The equation of state of the spinless t–V model on the square tube

Spinless fermions move on an infinite one-dimensional lattice with sites A, B, C and D in each cell. Each cell's bonds, with the far end's cell offset in brackets, are of two types:
  α (legs): A–A(1), B–B(1), C–C(1), D–D(1), with t = 1, V = −1
  β (rungs): A–B, A–D, B–C, C–D, with t = 0.5, V = −0.5
Each site has four bonds.

  H = Σ_bonds [−t T_ij + V n_i n_j],

with T_ij = c†_i c_j + h.c. and n_i = c†_i c_i. Let e(n) be the ground-state energy per site at n fermions per site. What do bounds on it prove about the chemical potential, the charge gap at n = 1/2 and phase separation?

Bounds are rounded outwards (lower ones down, upper ones up), the lines' intercepts down and trial values Φ up; a tiny safety margin can shift even round values. Percentages come from the printed numbers.

Lower bounds come from Anderson's argument. In a symmetry-averaged state equivalent terms have equal means, so one cell of H − μ Σ n_i has the same mean as any cluster operator h with the same total coefficient for each type of term. That mean is at least the lowest level of h over all particle numbers. All sites are equivalent. The coefficients are optimized on the sites A0 B0 A1 B1 C1 B2, and then on A0 B0 C0 D0 A1 B1 C1 D1 A2 B2 C2 D2 A3, in 2 s a point. Sites are named by position, so B1 is site B of cell 1. Upper bounds are from matrix-product states of bond dimension up to 56. The gap between the two is given relative to the energy that the upper bound gains over uncorrelated sites, filled at random.

At n = 1/2, with sites numbered from 1 as listed, the coefficients on six sites, at μ = −1.5, round to
  h = −0.39 T_13 − 1.81 T_24 − 1.8 T_46 − 0.2 T_12 − 1.02 T_34 − 0.78 T_45 − 0.65 n_1 n_3 − 1.55 n_2 n_4 − 1.8 n_4 n_6 − 0.26 n_1 n_2 − 1.09 n_3 n_4 − 0.65 n_4 n_5 + 0.45 n_1 + 0.91 n_2 + 0.87 n_3 + 2.55 n_4 + 0.32 n_5 + 0.9 n_6.
With 0, 1, 2, … fermions the lowest levels are about 0.00, −1.311, −1.316, −1.276, −1.316, −1.316, 0.00. The proved minimum gives e ≥ [−1.3163 − 1.5 × 2]/4 ≥ −1.080. A separate certificate, not shown, has less rounded coefficients, and its own minimum over all particle numbers gives −1.079.

The table's other lower bounds, including all those on 13 sites, come from separate certificates that are not shown. Unless stated otherwise, what follows uses the better lower bound in each row. Each certificate holds at every density, as a line of slope μ below e(n).
n | lower bound, 6 sites | lower bound, 13 sites | upper bound | uncorrelated sites | gap | the better bound's line
1/8 | −0.376 | −0.336 | −0.309 | −0.023 | 9.4% | −0.065 − 2.172n
1/4 | −0.672 | −0.604 | −0.563 | −0.094 | 8.7% | −0.085 − 2.078n
3/8 | −0.886 | −0.833 | −0.764 | −0.211 | 12% | −0.219 − 1.638n
1/2 | −1.079 | −1.029 | −0.971 | −0.375 | 9.7% | −0.279 − 1.5n
7/12 | −1.202 | −1.151 | −1.088 | −0.510 | 11% | −0.333 − 1.403n
5/8 | −1.261 | −1.208 | −1.139 | −0.586 | 12% | −0.357 − 1.362n
3/4 | −1.422 | −1.354 | −1.313 | −0.844 | 8.7% | −0.663 − 0.922n
5/6 | −1.501 | −1.427 | −1.394 | −1.042 | 9.4% | −0.729 − 0.838n
7/8 | −1.501 | −1.461 | −1.434 | −1.148 | 9.4% | −0.737 − 0.828n
Exactly, e(0) = 0 and e(1) = −1.5.

Since e is convex, its slopes on either side of n lie between those of any chords to a lower and a higher density. The best chords give:
  n = 1/8: μ ≥ (−0.336 − 0)/0.125 ≥ −2.69 and μ ≤ (−0.563 + 0.336)/0.125 ≤ −1.81
  n = 1/4: μ ≥ (−0.604 + 0.309)/0.125 ≥ −2.36 and μ ≤ (−0.971 + 0.604)/0.25 ≤ −1.46
  n = 3/8: μ ≥ (−0.833 + 0.309)/0.25 ≥ −2.10 and μ ≤ (−1.313 + 0.833)/0.375 ≤ −1.28
  n = 1/2: μ ≥ (−1.029 + 0.563)/0.25 ≥ −1.87 and μ ≤ (−1.313 + 1.029)/0.25 ≤ −1.13
  n = 7/12: μ ≥ (−1.151 + 0.563)/(1/3) ≥ −1.77 and μ ≤ (−1.313 + 1.151)/(1/6) ≤ −0.97
  n = 5/8: μ ≥ (−1.208 + 0.563)/0.375 ≥ −1.72 and μ ≤ (−1.434 + 1.208)/0.25 ≤ −0.90
  n = 3/4: μ ≥ (−1.354 + 0.971)/0.25 ≥ −1.54 and μ ≤ (−1.434 + 1.354)/0.125 ≤ −0.64
  n = 5/6: μ ≥ (−1.427 + 1.088)/0.25 ≥ −1.36 and μ ≤ (−1.5 + 1.427)/(1/6) ≤ −0.43
  n = 7/8: μ ≥ (−1.461 + 1.313)/0.125 ≥ −1.19 and μ ≤ (−1.5 + 1.461)/0.125 ≤ −0.31
The charge gap at n = 1/2, the jump of the slope, is at most −1.13 + 1.87 = 0.74. Chords cannot show that it is positive.

If two densities coexist, e is linear between them. That rules out these pairs, and any that enclose them:
  0 and 1/4: mixed with weights 1/2 and 1/2, they have energy at least −0.302, but e(1/8) ≤ −0.309;
  1/8 and 7/12: mixed with weights 8/11 and 3/11, they have energy at least −0.559, but e(1/4) ≤ −0.563;
  1/4 and 5/6: mixed with weights 4/7 and 3/7, they have energy at least −0.957, but e(1/2) ≤ −0.971;
  3/8 and 7/8: mixed with weights 1/4 and 3/4, they have energy at least −1.304, but e(3/4) ≤ −1.313;
  3/4 and 1: mixed with weights 1/2 and 1/2, they have energy at least −1.427, but e(7/8) ≤ −1.434.

At a given μ the density minimizes e − μn. A line a + sn and a trial value Φ of e − μn then require a + (s − μ)n ≤ Φ.
  At μ = −1.9 the state with n = 1/4 reaches −0.088, so n ≥ (−0.088 + 0.065)/(−2.172 + 1.9) ≥ 0.08 and n ≤ (−0.088 + 0.279)/(−1.5 + 1.9) ≤ 0.48.
  At μ = −1.6 the state with n = 1/2 reaches −0.171, so n ≥ (−0.171 + 0.065)/(−2.172 + 1.6) ≥ 0.18 and n ≤ (−0.171 + 0.663)/(−0.922 + 1.6) ≤ 0.73.
  At μ = −1.4 the state with n = 7/12 reaches −0.271, so n ≥ (−0.271 + 0.085)/(−2.078 + 1.4) ≥ 0.27 and n ≤ (−0.271 + 0.737)/(−0.828 + 1.4) ≤ 0.82.
  At μ = −1.1 the state with n = 3/4 reaches −0.488, so n ≥ (−0.488 + 0.279)/(−1.5 + 1.1) ≥ 0.52 and n ≤ (−0.488 + 0.737)/(−0.828 + 1.1) ≤ 0.92.